Moments of a positive wave function for a quartic-plus-sextic potential in five dimensions

(a) A particle in five dimensions has H = −∇² + V with V = r⁶/4 + r⁴/2 (ħ²/2m = 1). E₀ is its lowest energy with angular momentum ℓ = 2. Enclose E₀ by the method of Handy and Bessis, with no trial state.
(b) As in (a), with ℓ = 3.

Bounds are rounded outwards (lower ones down, upper ones up). Gaps and percentages come from the rounded numbers as printed.

(a) Writing ψ = r²Yf(r), with Y a spherical harmonic, makes f a radial function in 9 dimensions, with ∇²f = f″ + 8f′/r and weight r⁸.

The lowest eigenfunction f is positive, so μₙ = (r²ⁿ e^(−r⁴/8 − r²/4), f) are moments of a positive measure; set μ₀ = 1. Moving H onto the test function gives Eμₙ = (H(r²ⁿ e^(−r⁴/8 − r²/4)), f), which fixes each next moment.

Eμ₀ = 9μ₀/2 + 21μ₁/4 gives μ₁ = (4E − 18)/21. Now μ₁ ≥ 0, that is E ≥ 4.5.

Eμ₁ = −18μ₀ + 13μ₁/2 + 29μ₂/4 gives μ₂ = (16E² − 176E + 1980)/609. By Cauchy–Schwarz, μ₀μ₂ − μ₁² ≥ 0, that is −16E² + 60E + 4023 ≥ 0. Its real zeros are near −14.1 and 17.842. It is negative for E ≥ 17.9, so E₀ < 17.9.

Eμ₂ = −44μ₁ + 17μ₂/2 + 37μ₃/4 gives μ₃ = (64E³ − 1248E² + 34320E − 159192)/22533. By Cauchy–Schwarz, μ₁μ₃ − μ₂² ≥ 0, that is −64E⁴ + 944E³ + 35692E² − 331056E − 1936143 ≥ 0. Its real zeros are near −20.8, −4.21, 12.926 and 26.8. It is negative on [4.5, 12.9], so E₀ > 12.9.

So 12.9 ≤ E₀ ≤ 17.9, a gap of 32% of the height above the bottom of the well. Numerically (uncertified) E₀ ≈ 15.57. On the same scale the lower bounds 4.5 and 12.9 miss it by 71% and 17%, and the upper by 15%.

(b) Writing ψ = r³Yf(r), with Y a spherical harmonic, makes f a radial function in 11 dimensions, with ∇²f = f″ + 10f′/r and weight r¹⁰.

Eμ₀ = 11μ₀/2 + 25μ₁/4 gives μ₁ = (4E − 22)/25. Now μ₁ ≥ 0, that is E ≥ 5.5.

Eμ₁ = −22μ₀ + 15μ₁/2 + 33μ₂/4 gives μ₂ = (16E² − 208E + 2860)/825. By Cauchy–Schwarz, μ₀μ₂ − μ₁² ≥ 0, that is −16E² + 76E + 6941 ≥ 0. Its real zeros are near −18.6 and 23.338. It is negative for E ≥ 23.4, so E₀ < 23.4.

Eμ₂ = −52μ₁ + 19μ₂/2 + 41μ₃/4 gives μ₃ = (64E³ − 1440E² + 46800E − 259688)/33825. By Cauchy–Schwarz, μ₁μ₃ − μ₂² ≥ 0, that is −64E⁴ + 1136E³ + 53028E² − 608608E − 4588441 ≥ 0. Its real zeros are near −25.3, −5.39, 16.319 and 32.2. It is negative on [5.5, 16.3], so E₀ > 16.3.

So 16.3 ≤ E₀ ≤ 23.4, a gap of 35% of the height above the bottom of the well. Numerically (uncertified) E₀ ≈ 20.44. On the same scale the lower bounds 5.5 and 16.3 miss it by 73% and 20%, and the upper by 14%.